Anticommutation bounds for Ising bonds with mixed axes in a field on a sawtooth ring of 6 triangles

With Pauli matrices X, Y, Z on 12 sites, H is the sum of
3XᵢXⱼ on i–j = 1–2, 1–3, 1–11, 3–4, 3–5, 5–6, 5–7, 7–8, 7–9, 9–10, 9–11, 11–12
ZᵢZⱼ on i–j = 1–12, 2–3, 4–5, 6–7, 8–9, 10–11
−2Zᵢ on every site
Bound its lowest eigenvalue E₀.

Bounds, including those on the stars' eigenvalues, are rounded outwards (lower ones down, upper ones up). Percentages come from the printed bounds.

The 30 terms alone give E₀ ≥ −12×3 − 6×1 − 12×2 = −66. If strings P anticommute in pairs, (Σ cP)² = Σ c². Split H into such groups, and add up their minima:
  3X₁X₂ − 2Z₂ ≥ −√13
  3X₁X₃ − 2Z₃ ≥ −√13
  3X₁X₁₁ − 2Z₁ ≥ −√13
  3X₃X₄ − 2Z₄ ≥ −√13
  3X₃X₅ − 2Z₅ ≥ −√13
  3X₅X₆ − 2Z₆ ≥ −√13
  3X₅X₇ − 2Z₇ ≥ −√13
  3X₇X₈ − 2Z₈ ≥ −√13
  3X₇X₉ − 2Z₉ ≥ −√13
  3X₉X₁₀ − 2Z₁₀ ≥ −√13
  3X₉X₁₁ − 2Z₁₁ ≥ −√13
  3X₁₁X₁₂ − 2Z₁₂ ≥ −√13
  the 6 terms left, one by one, ≥ −6
So E₀ ≥ −12×√13 − 6×1 ≥ −49.267.

Halving some terms between two groups does better:
  3X₁X₂ − 2Z₂ ≥ −√13
  3X₁X₃ − 2Z₃ ≥ −√13
  1.5X₁X₁₁ − 2Z₁ ≥ −2.5
  1.5X₁X₁₁ − 2Z₁₁ ≥ −2.5
  3X₃X₄ − 2Z₄ ≥ −√13
  1.5X₃X₅ + Z₂Z₃ ≥ −√3.25
  1.5X₃X₅ + Z₄Z₅ ≥ −√3.25
  3X₅X₆ − 2Z₆ ≥ −√13
  3X₅X₇ − 2Z₅ ≥ −√13
  1.5X₇X₈ + Z₆Z₇ ≥ −√3.25
  1.5X₇X₈ − 2Z₈ ≥ −2.5
  3X₇X₉ − 2Z₇ ≥ −√13
  1.5X₉X₁₀ + Z₈Z₉ ≥ −√3.25
  1.5X₉X₁₀ − 2Z₁₀ ≥ −2.5
  1.5X₉X₁₁ + Z₁₀Z₁₁ ≥ −√3.25
  1.5X₉X₁₁ − 2Z₉ ≥ −2.5
  1.5X₁₁X₁₂ + Z₁Z₁₂ ≥ −√3.25
  1.5X₁₁X₁₂ − 2Z₁₂ ≥ −2.5
So E₀ ≥ −6×√13 − 6×2.5 − 6×√3.25 ≥ −47.450.

Or split H into stars, each with the field on a site and half of each of its bonds. Their lowest eigenvalues are at least −5.148 for {1,3,5,7,9,11} and −2.916 for {2,4,6,8,10,12}, so E₀ ≥ −48.384.

From above, take a stabilizer state with X₁X₂ = X₁X₃ = X₁X₁₁ = X₃X₄ = X₃X₅ = X₅X₆ = X₅X₇ = X₇X₈ = X₇X₉ = X₉X₁₀ = X₁₁X₁₂ = −1. Then X₉X₁₁ = X₁X₃·X₁X₁₁·X₃X₅·X₅X₇·X₇X₉ = −1. The other 18 terms average 0, as each anticommutes with one of these (Z₁Z₁₂ with X₁X₂, Z₂Z₃ with X₁X₂, Z₄Z₅ with X₃X₄, Z₆Z₇ with X₅X₆, Z₈Z₉ with X₇X₈, Z₁₀Z₁₁ with X₁X₁₁, Z₁ with X₁X₂, Z₂ with X₁X₂, …). So E₀ ≤ −12×3 = −36.

A Lanczos vector on 4096 states certifies E₀ ≤ −40.58980. Relative to that upper bound, the groups are 17% off, the stars 19% and the stabilizer state 11%. A moment bound minimizes ⟨H⟩ requiring only ⟨O†O⟩ ≥ 0, for O in the span of 1 and:
  the 36 single Paulis (38 moments after symmetry): E₀ ≥ −45.969, 13% off
  the 30 terms, knowing only which anticommute (Lovász): E₀ ≥ −46.862, 15% off
  the terms, with their true products (69 moments): E₀ ≥ −41.653, 2.6% off
  + all strings on a site or bond (608 moments, 1 s): E₀ ≥ −40.5929, 0.0076% off
  + products of touching terms (800 moments, 1 s): E₀ ≥ −40.5912, 0.0034% off
  + products of any two terms (3283 moments, 98 s): E₀ ≥ −40.5899, <0.001% off

Uncertified means of each type of term:
term | Lovász | last relaxation | a ground state
XX | −0.768 | −0.901 | −0.901
ZZ | −0.640 | 0.035 | 0.035
Z | 0.640 | 0.349 | 0.349